Three lower bounds compared for a sum of exponentials

(a) A particle in three dimensions has H = −∇² + V with V = −8e^(−r) + e^(−2r) (ħ²/2m = 1). E₀ is its lowest energy. Bound E₀ by a solvable potential, by a factorization and by Temple's inequality.
(b) As in (a), with V = −36e^(−r) + e^(−2r).

Bounds are rounded outwards (lower ones down, upper ones up), and energy variances are rounded up. Gaps, percentages and ratios of misses come from the rounded numbers as printed.

(a) The ground state has no node, so work among s states. On u = rψ, with u(0) = 0, H acts as −u″ + Vu. Put z = 1 − e^(−r) ∈ (0, 1), so that z′ = 1 − z and V = −7 + 6z + z².

The Hulthén potential V₀ = −2/z has levels eₙ = −(2 + (n + 1)²)²/(2n + 2)² while (n + 1)² < 2, and a continuum from −2. Since
  z(V − V₀ − 1/6) = 2 − 43z/6 + 6z² + z³ = z(z − 1/2)² + 7(z − 89/168)² + 143/4032 ≥ 0
min–max gives E₀ ≥ −9/4 + 1/6 = −25/12.

For real W(r), integrating ‖u′ + Wu‖² by parts gives H = A†A + U, with A = d/dr + W and U = V + W′ − W² (it is enough to treat u that vanish near r = 0). As A†A ≥ 0, E₀ ≥ inf U, and a number lies under U if the difference can be written with no negative term. With W = a/z + b + kz, U = −(a² + a)/z² + (a − 2ab)/z − 2ak − b² + k − 7 + (−2bk − k + 6)z + (1 − k²)z², and inf U is largest near a = −1.00, b = 0.665 and k = 1.50. For W = −1/z + 33/50 + 3z/2,
  W′ = 1/z² − 1/z + 3/2 − 3z/2 and W² = 1/z² − 33/(25z) − 6411/2500 + 99z/50 + 9z²/4
  U = 8/(25z) − 7339/2500 + 63z/25 − 5z²/4
  z(U + 27/20) = 8/25 − 991z/625 + 63z²/25 − 5z³/4 = (z − 1/2)²(481639/380000 − 5z/4) + (961/380000)(z − 69/62)² ≥ 0
so E₀ ≥ −27/20 = −1.35.

Let E₁ be the bottom of the rest of the spectrum in this sector. The Hulthén potential V₀ = −5/z has levels eₙ = −(5 + (n + 1)²)²/(2n + 2)² while (n + 1)² < 5, and a continuum from −5. Since
  z(V − V₀ − 117/25) = 5 − 292z/25 + 6z² + z³ = (z − 4/5)²(34/5 + z) + (4/5)(z − 9/10)² ≥ 0
min–max gives E₁ ≥ −81/16 + 117/25 = −153/400 > −2/5. If E₁ ≥ ρ, then (H − E₀)(H − ρ) ≥ 0, so a state of mean energy η < ρ and variance σ² gives Temple's bounds η − σ²/(ρ − η) ≤ E₀ ≤ η.

For u = φ = z e^(−r/2), (H + 37/4)u = (2/z + 6z + z²)φ. Averaging over the normalized φ², ⟨zⁿ⁺¹⟩/⟨zⁿ⟩ = (n + 3)/(n + 4), so ⟨1/z²⟩ = 3, ⟨1/z⟩ = 3/2, ⟨z⟩ = 3/4, ⟨z²⟩ = 3/5, ⟨z³⟩ = 1/2 and ⟨z⁴⟩ = 3/7. Then
  (u, (H + 37/4)u) = ⟨2/z + 6z + z²⟩ = 3 + 9/2 + 3/5 = 81/10
  ‖(H + 37/4)u‖² = ⟨4/z² + 24 + 4z + 36z² + 12z³ + z⁴⟩ = 12 + 24 + 3 + 108/5 + 6 + 3/7 = 2346/35
so η = −37/4 + 81/10 = −23/20 and σ² = 2346/35 − (81/10)² = 993/700. Thus E₀ ≥ −23/20 − (993/700)/(−2/5 + 23/20) = −2129/700 > −3.042.

So −1.350 ≤ E₀ ≤ −1.150, a gap of 15% of the binding energy. Numerically (uncertified) E₀ ≈ −1.3142. On the same scale the lower bounds −2.084, −1.350 and −3.042 miss it by 59%, 2.7% and 131%, and the upper by 12%. Here the factorization comes 0.7698/0.0358 ≈ 22 times closer than the solvable potential.

(b) Put z = 1 − e^(−r) ∈ (0, 1), so that z′ = 1 − z and V = −35 + 34z + z².

The Hulthén potential V₀ = −5/z has levels eₙ = −(5 + (n + 1)²)²/(2n + 2)² while (n + 1)² < 5, and a continuum from −5. Since
  z(V − V₀ + 9) = 5 − 26z + 34z² + z³ = (169/5)(z − 5/13)² + z²/5 + z³ ≥ 0
min–max gives E₀ ≥ −9 − 9 = −18.

With W = a/z + bz, U = −(a² + a)/z² + a/z − 2ab + b − 35 + (34 − b)z + (1 − b²)z², and inf U is largest near a = −0.701 and b = 4.82. For W = 14z/3 − 2/(3z),
  W′ = 2/(3z²) − 2/(3z) + 14/3 − 14z/3 and W² = 4/(9z²) − 56/9 + 196z²/9
  U = 2/(9z²) − 2/(3z) − 217/9 + 88z/3 − 187z²/9
  z²(U + 86/5) = 2/9 − 2z/3 − 311z²/45 + 88z³/3 − 187z⁴/9 = (z − 1/4)²[(1 − z)(11/6 + 187z/9) + 1/48] + (361/180)(z − 35/152)² ≥ 0
so E₀ ≥ −86/5 = −17.2.

The Hulthén potential V₀ = −11/z has levels eₙ = −(11 + (n + 1)²)²/(2n + 2)² while (n + 1)² < 11, and a continuum from −11. Since
  z(V − V₀ − 15/4) = 11 − 155z/4 + 34z² + z³ = (z − 1/2)²(19 + z) + 16(z − 5/8)² ≥ 0
min–max gives E₁ ≥ −225/16 + 15/4 = −165/16 > −21/2.

For u = (1 + 4z)φ with φ = z e^(−5r/2), (H + 15)u = (−2/z + 127/4 − 127z + 137z² + 4z³)φ. Averaging over the normalized φ², ⟨zⁿ⁺¹⟩/⟨zⁿ⟩ = (n + 3)/(n + 8), so ⟨1/z²⟩ = 21, ⟨1/z⟩ = 7/2, ⟨z⟩ = 3/8, ⟨z²⟩ = 1/6, ⟨z³⟩ = 1/12, ⟨z⁴⟩ = 1/22, ⟨z⁵⟩ = 7/264 and ⟨z⁶⟩ = 7/429. Then
  ‖u‖² = ⟨1 + 8z + 16z²⟩ = 1 + 3 + 8/3 = 20/3
  (u, (H + 15)u) = ⟨−2/z + 95/4 − 371z² + 552z³ + 16z⁴⟩ = −7 + 95/4 − 371/6 + 46 + 8/11 = 217/132
  ‖(H + 15)u‖² = ⟨4/z² − 127/z + 24257/16 − 17225z/2 + 49625z²/2 − 34544z³ + 17753z⁴ + 1096z⁵ + 16z⁶⟩ = 84 − 889/2 + 24257/16 − 51675/16 + 49625/12 − 8636/3 + 17753/22 + 959/33 + 112/429 = 21623/1144
so η = −15 + (217/132)/(20/3) = −12983/880 and σ² = (21623/1144)/(20/3) − (217/880)² < 2.78. Thus E₀ ≥ −12983/880 − 2.78/(−21/2 + 12983/880) > −15.41.

So −15.41 ≤ E₀ ≤ −14.75, a gap of 4.4% of the binding energy. Numerically (uncertified) E₀ ≈ −14.869. On the same scale the lower bounds −18.00, −17.20 and −15.41 miss it by 21%, 16% and 3.6%, and the upper by 0.80%. Here Temple's inequality comes 2.331/0.541 ≈ 4.3 times closer than the factorization.